Densest packings on the cubic lattice of linked octahedra that avoid given separations

The infinite cubic lattice of linked octahedra consists of the integer points (x, y, z) with exactly two coordinates divisible by 3, with metric R² = x² + y² + z². Each site has an occupation n = 0 or 1. Pairs fall into symmetry classes, and no two particles may form a pair of an excluded class.

class | R² | example | pairs per site
1 | 1 | (1,0,0) to (2,0,0) | 1/2
2 | 2 | (1,0,0) to (0,1,0) | 2
3 | 4 | (−1,0,0) to (1,0,0) | 1/2
4 | 5 | (2,0,0) to (0,1,0) | 4
5 | 8 | (2,0,0) to (0,2,0) | 2
6 | 9 | (0,1,0) to (3,1,0) | 2
6′ | 9 | (−2,0,0) to (1,0,0) | 1
7 | 10 | (0,1,0) to (3,2,0) | 2

Bound the greatest density θ of this hard-core gas, over all configurations, when the excluded classes are {1, 2, 3, 4, 5}, {1, 2, 3, 4, 5, 6}, {1, 2, 3, 4, 5, 6, 6′} or {1, 2, 3, 4, 5, 6, 6′, 7}.

An inequality that holds in every state of a small cluster can be averaged over all the cluster's symmetry images. That makes it a linear constraint on θ = ⟨n⟩ in any configuration, periodic or not. Below, a, b, c, … are the values on a cluster's sites, in order, and brackets give the classes of their pairs.

Excluding {1, 2, 3, 4, 5}.
On the pair a (1,0,0), b (2,0,0) [excluded], ⟨(1−a)(1−b)⟩ = 1 − 2θ ≥ 0. Hence θ ≤ 1/2.
On the equilateral triangle a (1,0,0), b (0,1,0), c (0,0,1) [all pairs excluded], only one particle fits, so 1 − 3θ ≥ 0. Hence θ ≤ 1/3.
On the regular octahedron a (0,0,−1), b (0,−1,0), c (−1,0,0), d (1,0,0), e (0,1,0), f (0,0,1) [all pairs excluded], only one particle fits, so 1 − 6θ ≥ 0. Hence θ ≤ 1/6.
With particles only where z ≡ 1 mod 3 (6-site cell, space group P4mm), θ = 1/6 is attained.

Excluding {1, 2, 3, 4, 5, 6}. The bound θ ≤ 1/6 still holds.
With particles only where 2x + 3y + 3z ≡ 1, 2 mod 6 (12-site cell, space group P4/nmm), θ = 1/6 is attained.

Excluding {1, 2, 3, 4, 5, 6, 6′}.
On a (0,0,−1), b (0,−1,0), c (−1,0,0), d (1,0,0), e (2,0,0), f (0,1,0), g (0,2,0), k (0,0,1), l (0,0,2) [all pairs excluded], only one particle fits, so 1 − 9θ ≥ 0. Hence θ ≤ 1/9.
With particles only at (1,0,0), (2,3,0), with periods (3,0,3), (0,3,3), (3,3,−3) (18-site cell, space group C2/m), θ = 1/9 is attained.

Excluding {1, 2, 3, 4, 5, 6, 6′, 7}. The bound θ ≤ 1/9 still holds.
With particles only at (0,2,−3), (1,3,0), (0,0,1), (0,4,3), (0,0,5), with periods (6,0,0), (3,6,0), (3,0,6) (48-site cell, space group I4), θ = 5/48, which is 1/144 short.

excluded classes | sites in the largest cluster that the bound uses | upper bound | packing's density | gap relative to that density
{1, 2, 3, 4, 5} | 6 | 1/6 | 1/6 | 0
{1, 2, 3, 4, 5, 6} | 6 | 1/6 | 1/6 | 0
{1, 2, 3, 4, 5, 6, 6′} | 9 | 1/9 | 1/9 | 0
{1, 2, 3, 4, 5, 6, 6′, 7} | 9 | 1/9 | 5/48 | 6.7%